Gap of an XYZ ferromagnet at its factorizing field on the anisotropic triangular lattice

Spins ½ sit on the anisotropic triangular lattice (each site has 4 slanted bonds and 2 horizontal bonds). H sums a term h over the bonds: P + (1/2)Q on slanted bonds and 2P + 2Q on horizontal bonds, where P projects on 2|↑↑⟩ − 3|↓↓⟩ and Q on the singlet. Bound the least nonzero level Δ in the limit of large tori.

All bounds are rounded outwards (lower ones down, upper ones up). The percentage width comes from the printed bounds.

In Pauli matrices, h = 3/8 − (37/104)XX′ + (11/104)YY′ + (1/8)ZZ′ − (5/52)(Z + Z′) on slanted bonds and h = 1 − (25/26)XX′ − (1/26)YY′ − (5/26)(Z + Z′) on horizontal bonds. The two uniform products of |↑⟩ ± (√6/3)|↓⟩ have zero energy, and overlap by 1/5 per site.

Upper bounds. Call one ground state's spin 0 and the orthogonal spin 1. Then h on slanted bonds gives 01 the energy 37/52 and 11 the energy 1/13, with amplitude 11/52 for 01 ↔ 10 and −√6/13 for 01 ↔ 11; h on horizontal bonds gives 01 the energy 25/13 and 11 the energy 2/13, with amplitude −1/13 for 01 ↔ 10 and −2√6/13 for 01 ↔ 11. Waves of a few flips become orthogonal to both ground states on large tori. One flip spread evenly over all sites costs 4 × 12/13 + 2 × 24/13 = 96/13. The normalized uniform waves of one flip, two on slanted bonds and two on horizontal bonds have the matrix [[96/13,−4√3/13,−4√6/13], [−4√3/13,309/26,11√2/26], [−4√6/13,11√2/26,126/13]], whose lowest level gives Δ ≤ 7.14. The best one-flip Bloch wave found gives Δ ≤ 5.70. Bloch waves of all configurations within 1 move of one flip (4 per cell, 0.02 s) give 5.56, and 96.8% of the best one's weight is on single flips. Allowing up to 5 moves gains nothing in the first 3 digits.

Lower bounds come from H² ≥ γH. In H², products of disjoint bonds are ≥ 0, and adjacent ones obey {h,h′} ≥ −c(h + h′), with c set by the worse parity sector of three spins:
horizontal then horizontal, on ↑↑↑, ↓↓↑, ↓↑↓, ↑↓↓: h + h′ = [[16,−12,0,−12], [−12,31,−13,0], [0,−13,26,−13], [−12,0,−13,31]]/13, {h,h′} = [[128,−252,312,−252], [−252,468,−403,313], [312,−403,338,−403], [−252,313,−403,468]]/169, c = 5/13
horizontal then slanted, on ↑↑↑, ↓↓↑, ↓↑↓, ↑↓↓: h + h′ = [[48,−48,0,−24], [−48,85,−13,0], [0,−13,65,−52], [−24,0,−52,88]]/52, {h,h′} = [[256,−348,468,−504], [−348,468,−403,457], [468,−403,338,−637], [−504,457,−637,936]]/676, c = 0.2929 ≤ 0.293
slanted then slanted, on ↓↑↑, ↑↓↑, ↑↑↓, ↓↓↓: h + h′ = [[29,−13,0,−24], [−13,26,−13,0], [0,−13,29,−24], [−24,0,−24,72]]/52, {h,h′} = [[416,−377,745,−1176], [−377,338,−377,624], [745,−377,416,−1176], [−1176,624,−1176,2592]]/2704, c = 0.2182 ≤ 0.219
Also (1/2)h ≤ h² ≤ h on slanted bonds and h² = 2h on horizontal bonds. So the weakest bonds, the slanted ones, are left with γ = 1/2 − 6 × 0.219 − 4 × 0.293 ≈ −2.0, which proves nothing.

Knabe's argument squares the star of bonds at each site, which counts each adjacent pair once and each h² twice. The star of 6 has gap ≥ 0.675. Then the weakest bonds, the horizontal ones, are left with γ = 0.675 + 0.675 − 2 ≈ −0.65, which proves nothing.
The triangles of bonds have gap ≥ 1.181 (a root of 676x² − 3003x + 2604). Square each instead, correct the count of h², and pay c for the adjacent pairs left over. Then the weakest bonds, the horizontal ones, are left with γ = 2 × 1.181 − 2 − 4 × 0.293 − 2 × 5/13 ≈ −1.6, which proves nothing.

A semidefinite program instead splits H² − γH, sharing out its nearby products and each P and Q among clusters so that every cluster's operator is ≥ 0:
clusters added | shapes so far | unknown weights | Δ ≥ | seconds
three connected sites | 5 | 14 | 0.525 | 0.05
a site with its neighbours and all their mutual bonds | 6 | 43 | 4.27 | 0.3
all connected sets of 4 | 22 | 183 | 4.27 | 0.6
all connected sets of 5 | 77 | 1054 | 5.24 | 4
Without the products of disjoint bonds, the last row would give 1.80.

So 5.24 ≤ Δ ≤ 5.56, a width of 5.8% of the upper bound.